Band minimum with anisotropic spin–orbit coupling, in a hexagonal lattice with plane group p3m1

A spin-½ particle in the infinite plane has H = p² + p₁σy − 0.5 p₂σx + V, where p₁ and p₂ are the components of −i∇ along ∇x and across it (on the side of ∇y), and

V = 0.5 C₁ + 0.2 C₂ − 0.2 C₃
C₁ = sin x − sin y − sin(x − y)
C₂ = cos 2x + cos 2y + cos(2x − 2y)
C₃ = sin 2x − sin 2y − sin(2x − 2y)

The coordinates are the phases bᵢ·r of the cell's reciprocal basis, so ∇² = ∂x² + ∂x∂y + ∂y², with energies in units of ħ²b₁²/2m. Reciprocal vectors G = (h, j) have integer entries, and |G|² = h² + hj + j². Bound its least energy E₁ over all Bloch vectors.

Bounds are rounded outwards (lower ones down, upper ones up), and squared distances are rounded up. Percentages come from the printed numbers.

Term by term V ≥ −(0.5×3 + 0.2×3 + 0.2×3) = −2.7, and subdividing the cell proves V ≥ v = −2.12. First bound E₀, the least energy of p² + V, whose eigenfunction is positive and so fully symmetric.

function | t = p² | mean square
f₁ = 1 | 0 | 1
f₂ = cos x + cos y + cos(x − y) | 1 | 3/2
f₃ = sin x − sin y − sin(x − y) | 1 | 3/2
f₄ = cos(2x − y) + cos(x − 2y) + cos(x + y) | 3 | 3/2
f₅ = cos 2x + cos 2y + cos(2x − 2y) | 4 | 3/2
f₆ = sin 2x − sin 2y − sin(2x − 2y) | 4 | 3/2
f₇ = cos(3x − 2y) + cos(3x − y) + cos(2x − 3y) + cos(2x + y) + cos(x − 3y) + cos(x + 2y) | 7 | 3
f₈ = sin(3x − 2y) − sin(3x − y) + sin(2x − 3y) − sin(2x + y) − sin(x − 3y) + sin(x + 2y) | 7 | 3
f₉ = cos 3x + cos 3y + cos(3x − 3y) | 9 | 3/2
f₁₀ = sin 3x − sin 3y − sin(3x − 3y) | 9 | 3/2

C₁f₁ = f₃
C₂f₁ = f₅
C₃f₁ = f₆
Vf₁ = 0.5 f₃ + 0.2 f₅ − 0.2 f₆
C₁f₃ = (3/2) f₁ − f₂ + f₄ − (1/2) f₅
C₂f₃ = −(1/2) f₃ + (1/2) f₈ + (1/2) f₁₀
C₃f₃ = (1/2) f₂ − f₄ + (1/2) f₇ − (1/2) f₉
Vf₃ = 0.75 f₁ − 0.6 f₂ − 0.1 f₃ + 0.7 f₄ − 0.25 f₅ − 0.1 f₇ + 0.1 f₈ + 0.1 f₉ + 0.1 f₁₀

Orthogonal to f₁ and f₃, p² + V ≥ t + v ≥ 1 − 2.12 = −1.12. So E = −1.335 is a lower bound if the Schur complement of p² + V − E on f₁ and f₃ is nonnegative. Each other function lowers that by at most the product of its couplings over t + v − E, which leaves [[a, b], [b, c]], with
a = 1.335 − 0.12/3.215 ≥ 1.2976
c = 3.3525 − 0.54/0.215 − 0.735/2.215 − 0.09375/3.215 − 0.06/6.215 − 0.03/8.215 ≥ 0.4665
|b| = |0.75 + 0.075/3.215| ≤ 0.7734
As a > 0 and ac ≥ b², E₀ ≥ −1.335. From above, f₁ + u f₃ has energy (1.5 u + 1.35 u²)/(1 + 1.5 u²), and u = −0.41 gives E₀ ≤ −0.309. More functions give −0.4748 ≤ E₀ ≤ −0.4747.

Without V the least energy is min [p² − |p|] = −0.25, so E₁ ≥ −2.370. Multiplying the minimizing spinor plane wave by that eigenfunction gives E₁ ≤ E₀ − 0.25 ≤ −0.724. Completing squares, H = (p₁ + 0.5σy)² + (p₂ − 0.25σx)² − 0.3125 + V. A gauge field, even a matrix one, can't bring the kinetic energy below that of the spinor's modulus, so this diamagnetic inequality gives E₁ ≥ E₀ − 0.3125 ≥ −0.788. Or give a share s of p² to the spin terms and the rest to V, and add the two parts' least energies. These rows include the best of s = 0.1, 0.2, …, 0.9:

s | spin part ≥ | lattice part ≥ | E₁ ≥
0.3 | −0.834 | −0.655 | −1.489
0.5 | −0.500 | −0.830 | −1.330
0.7 | −0.358 | −1.077 | −1.435

V's symmetries that keep the two axes, with the spin turned to match, and time reversal leave 1/4 of the zone, a quadrilateral with corners Γ = (0, 0), M = (1/2, 0), K = (1/3, 1/3) and K′ = (−1/3, 2/3). Keep 146 spinor waves, and use H ≥ p² − |p| − 2.12 on the rest, with |p| ≥ |G| − max |k|, in a Schur complement at energy 0.4, to get a lower matrix. Cut the domain into cells, and let μ be the lower matrix's least eigenvalue at k, which is at most the lowest band there. For any point c, μ − |k − c|² is concave in k, so its least value at the corners bounds the whole cell. With rounded entries, eight triangles give E₁ ≥ −0.807:

corners | μ there | c | squared distance to c | least difference
(−1/6, 1/3), (−1/12, 5/12), K′ | −0.736, −0.738, −0.754 | (−0.27, 0.54) | 0.033, 0.028, 0.013 | −0.769
(−1/6, 1/3), (1/6, 1/6), (−1/12, 5/12) | −0.736, −0.747, −0.738 | (0.02, 0.24) | 0.027, 0.017, 0.024 | −0.764
(−1/12, 5/12), (0, 1/2), K′ | −0.738, −0.738, −0.754 | (−0.2, 0.6) | 0.026, 0.030, 0.014 | −0.768
Γ, (1/6, 1/6), (−1/6, 1/3) | −0.728, −0.747, −0.736 | (0.02, 0.18) | 0.037, 0.020, 0.030 | −0.767
Γ, M, (1/6, 1/6) | −0.728, −0.758, −0.747 | (0.28, 0) | 0.079, 0.049, 0.022 | −0.807
(1/6, 1/6), (0, 1/2), (−1/12, 5/12) | −0.747, −0.738, −0.738 | (0.09, 0.32) | 0.018, 0.025, 0.023 | −0.765
(1/6, 1/6), K, (0, 1/2) | −0.747, −0.754, −0.738 | (0.2, 0.32) | 0.030, 0.020, 0.037 | −0.777
(1/6, 1/6), M, K | −0.747, −0.758, −0.754 | (0.36, 0.16) | 0.037, 0.023, 0.027 | −0.784

Ritz's value at (7/16, 1/8), found by the bisection below, gives E₁ ≤ −0.760371. The slack is the distance to the best upper bound, as a share of E₀ − E₁ ≈ 0.286. Now bisect the worst cell repeatedly, each half keeping its parent's bound if that is better. Here the corner values and distances aren't rounded.

method | E₁ ≥ | slack | time
diamagnetic | −0.788 | 9.7% | –
sharing, s = 0.5 | −1.330 | 199% | –
two triangles | −0.857 | 34% | 32 ms
eight triangles | −0.806 | 16% | 0.2 s
30 triangles | −0.7630 | 0.92% | 0.8 s
120 triangles | −0.760408 | 0.013% | 3.1 s

So −0.760408 ≤ E₁ ≤ −0.760371. At Γ the band is at least −0.728, so the minimum isn't there. The spin terms gain between 1.14 and 1.15 times what they do without V. At other couplings:

spin–orbit terms times | E₀ − E₁ | without V | a near-best k
0.5 | [0.072, 0.073] | 0.063 | (0.25, 0)
1 | [0.285, 0.286] | 0.250 | (0.44, 0.13)
1.5 | [0.615, 0.616] | 0.563 | (0.25, 0)